The magnetization curve of the spin-3/2 Heisenberg comb

Each cell n ∈ ℤ has spins aₙ and bₙ of length 3/2 (ħ = 1), and

H = H₀ − h Sᶻ_total, with H₀ = Σₙ [aₙ·aₙ₊₁ + 0.75 aₙ·bₙ].

Bound M, the ground state's Sᶻ per cell, for h ≥ 0.

Bounds on energies, M and h are rounded outwards (lower ones down, upper ones up). Widths come from the printed bounds.

Let e(h) be the ground-state energy per cell. At h = 4.8, the translates of

K = a₁·a₂ + 0.75 a₁·b₁ − 3 aᶻ₁ − 1.8 aᶻ₂ − 4.8 bᶻ₁

add up to H. The lowest sectors of K begin at −11.245 for total Sᶻ = 3/2 (10 states), −12.025 for 5/2 (6), −11.755 for 7/2 (3) and −10.4625 for 9/2 (1). So e(4.8) ≥ −12.025.

Below, L ≤ e comes in the same way from clusters of up to five spins, with the best added operator that cancels between translates. These are separate certificates, which are not printed, and L(4.8) = −11.707 improves on the bound from K. A matrix-product state with ⟨H₀⟩ ≤ ε and magnetization m (both rounded safely) gives e ≤ U = ε − hm, rounded up. Reversing all spins shows that M ≥ 0 for h > 0. A ground state at h is a trial state at h′, so (h′ − h)M ≤ U(h) − L(h′), and the best h′ on each side gives the last column. A cluster certificate proves M = 3 for h > 7.330.

h | ε | m | U | L | proved M
0 | −4.6496 | 0 | −4.6496 | −4.836 | within ±0.56
0.6 | −4.4617 | 0.6234 | −4.8357 | −4.985 | 0 to 1.11
1.2 | −4.0669 | 1.0744 | −5.3561 | −5.498 | 0.61 to 1.47
1.8 | −3.641 | 1.362 | −6.0926 | −6.238 | 0.99 to 1.70
2.4 | −3.2085 | 1.5693 | −6.9748 | −7.129 | 1.23 to 1.90
3 | −2.7383 | 1.7437 | −7.9694 | −8.13 | 1.44 to 2.05
3.6 | −2.1968 | 1.9079 | −9.0652 | −9.243 | 1.61 to 2.21
4.2 | −1.5701 | 2.0686 | −10.2582 | −10.429 | 1.77 to 2.37
4.8 | −0.8521 | 2.2282 | −11.5474 | −11.707 | 1.92 to 2.48
5.4 | −0.0386 | 2.3877 | −12.9321 | −13.099 | 2.08 to 2.64
6 | 0.8802 | 2.5489 | −14.4132 | −14.514 | 2.25 to 2.75
6.6 | 1.9103 | 2.7124 | −15.9915 | −16.109 | 2.46 to 2.86
7.2 | 3.1904 | 2.8974 | −17.6708 | −17.706 | 2.63 to 2.99
7.8 | 3.9375 | 3 | −19.4625 | −19.4625 | 3

The trial magnetization rises at every step of this grid until it saturates.

At h = 3.6, the rows 2.4 and 4.8 give (−7.129 + 9.0652)/1.2 ≤ M ≤ (−9.0652 + 11.707)/1.2. That interval depends on the cluster (a run of sites in the order a₁, b₁, a₂, …) as follows. The row a₁b₁a₂ beats the −12.025 of K on the same cluster, because K has only simple weights and no other added operator.

best of up to three clusters of each length, by the sum of both L | L(2.4) | L(4.8) | M(3.6) | width, as a part of saturation | time
a₁b₁a₂ | −7.771 | −12.021 | 1.07 to 2.47 | 47% | 0.2 s
a₁…b₂ | −7.716 | −12.009 | 1.12 to 2.46 | 45% | 0.4 s
first table (up to 5 spins) | −7.129 | −11.707 | 1.61 to 2.21 | 20% | 4 s

The rounded table can't prove an exactly flat plateau, but it limits how wide one can be. A state of magnetization M has ⟨H₀⟩ ≥ L + hM for every row of the first table. To be a ground state it must lie at or below every trial energy, which is possible only between the fields listed here for chosen values of M.

M | ⟨H₀⟩ ≥ | lowest h | highest h
0 | −4.836 | 0 | (−4.4617 + 4.836)/0.6234 ≤ 0.61
1 | −4.298 | (−4.298 + 4.4617)/(1 − 0.6234) ≥ 0.43 | (−3.641 + 4.298)/(1.362 − 1) ≤ 1.82
2 | −2.029 | (−2.029 + 2.7383)/(2 − 1.7437) ≥ 2.76 | (−0.0386 + 2.029)/(2.3877 − 2) ≤ 5.14